Electron capture from hydrogen (n = 2) into F⁸⁺ (n = 12)

An electron in ℝ³ has H = −½Δ − 9/r_A − 1/r_B in atomic units, with A and B fixed R apart. In ξ = (r_A+r_B)/R and η = (r_B−r_A)/R, the level 13qσ of FH⁹⁺ has axial angular momentum m = 0, no node in ξ and 12 nodes in η, and 14rσ has one more in η (the names are those of the united atom). How close do their energies E come for 40 ≤ R ≤ 60?

Bounds are rounded outwards (lower ones down, upper ones up). Percentages and the tables' bounds on the gap come from the printed numbers.

A's n = 12 parabolic state with n₁ = 0, n₂ = 11 has E ≈ −9/32 − 1/R − 22/R² − 4664/(9R³), and B's n = 2 state with n₂ = 1 has E ≈ −1/8 − 9/R − 27/R² − 54/R³. To order 1/R these uncertified curves meet at 8/(5/32) = 51.2, and with all their terms at 50.7. Their combinations have 11 + 1 = 12 or 13 nodes in η.

With E = −2p²/R², 2r_Ar_B(H−E) is the sum of X = −∂(ξ²−1)∂ + p²(ξ²−1) − 10Rξ on ξ > 1 and Y = −∂(1−η²)∂ + p²(1−η²) − 8Rη on |η| < 1. Both levels use X's lowest eigenvalue α, with Y's 13th or 14th β. Those never coincide, so 13qσ and 14rσ can't cross. As α + β grows with p and vanishes at a level, the level is above a trial energy exactly when α + β > 0 there. On Laguerre and Legendre series, X and Y are diagonal plus a sum of squares. Dropping the squares beyond a cut gives exact floors under α and β, and zeroing the coefficients beyond it gives ceilings.
At R = 49.8 and p = 19.9, 13qσ has α ≤ −472.0 and β ≤ 471.3, so α + β ≤ −0.7, and 14rσ has α ≥ −472.1 and β ≥ 472.7, so α + β ≥ 0.6. In Y, 396.0(1−η²) − 398.4η crests at η = −0.50 with the value 496.2, 24.9 above 13qσ's β ≈ 471.3, so the electron has to tunnel from B to A.

At 49.8, cuts at N Laguerre and L Legendre terms give:
N | L | 13qσ | 14rσ | apart by at least | time
2 | 21 | [−1.38, −0.29] | [−0.94, −0.26] | overlap | 10 ms
3 | 24 | [−0.681, −0.318] | [−0.608, −0.287] | overlap | 20 ms
3 | 27 | [−0.437, −0.319] | [−0.368, −0.305] | overlap | 20 ms
3 | 30 | [−0.3270, −0.3194] | [−0.3199, −0.3159] | overlap | 20 ms
3 | 33 | [−0.3213, −0.3202] | [−0.3192, −0.3179] | 0.001 | 20 ms
4 | 36 | [−0.32038, −0.32036] | [−0.31802, −0.31800] | 0.00234 | 20 ms

From 40 to 60 the two trade places. The last column has each one's probability (uncertified) of being on B's side of the crest in Y's potential.
R | 13qσ | 14rσ | gap ≤ | on B
40 | [−0.371, −0.370] | [−0.338, −0.337] | 0.034 | 0.81, 0.17
48 | [−0.3276, −0.3275] | [−0.3219, −0.3218] | 0.0058 | 0.85, 0.14
49 | [−0.3232, −0.3231] | [−0.3200, −0.3199] | 0.0033 | 0.71, 0.27
49.8 | [−0.320368, −0.320367] | [−0.318010, −0.318009] | 0.00236 | 0.36, 0.63
50.5 | [−0.3188, −0.3187] | [−0.3157, −0.3156] | 0.0032 | 0.10, 0.89
52 | [−0.3164, −0.3163] | [−0.3100, −0.3099] | 0.0065 | 0.01, 0.98
60 | [−0.309, −0.308] | [−0.284, −0.283] | 0.026 | <0.01, >0.99

A table says nothing between its rows, but the product RE falls as R grows, by the virial theorem. So on a stretch [x, y] the gap is at least (y × 14rσ's floor at y − x × 13qσ's ceiling at x)/y. For instance,
on [55.8, 60], (55.8×0.311 − 60×0.284)/60 ≥ 0.00523;
on [53.4, 55.8], (53.4×0.314 − 55.8×0.297)/55.8 ≥ 0.00349;
on [52, 53.4], (52×0.3163 − 53.4×0.3047)/53.4 ≥ 0.00330;
on [49.89, 50.09], (49.89×0.3201 − 50.09×0.3171)/50.09 ≥ 0.00172;
on [49.7, 49.89], (49.7×0.32066 − 49.89×0.31774)/49.89 ≥ 0.00169;
on [49.5, 49.7], (49.5×0.32131 − 49.7×0.3183)/49.7 ≥ 0.00171;
on [41.9, 44.8], (41.9×0.359 − 44.8×0.329)/44.8 ≥ 0.00676;
on [40, 41.9], (40×0.37 − 41.9×0.335)/41.9 ≥ 0.0182.
17 stretches prove a gap of at least 0.00150, 34 stretches (0.9 s) prove 0.00220, and 64 stretches (1.7 s) prove 0.00232. So the least gap is in [0.00232, 0.00236], which fixes it to 1.7%; its top end is 1.9% of hydrogen's n = 2 binding energy.

The slopes of the two series differ by 8/R² + 10/R³ − 1393/R⁴ = 0.00308 at R = 49.8. With that, Landau–Zener theory (no bound) gives even odds of capture in one passage at the radial speed π(0.00236)²/(2 ln 2 × 0.00308) = 0.0041.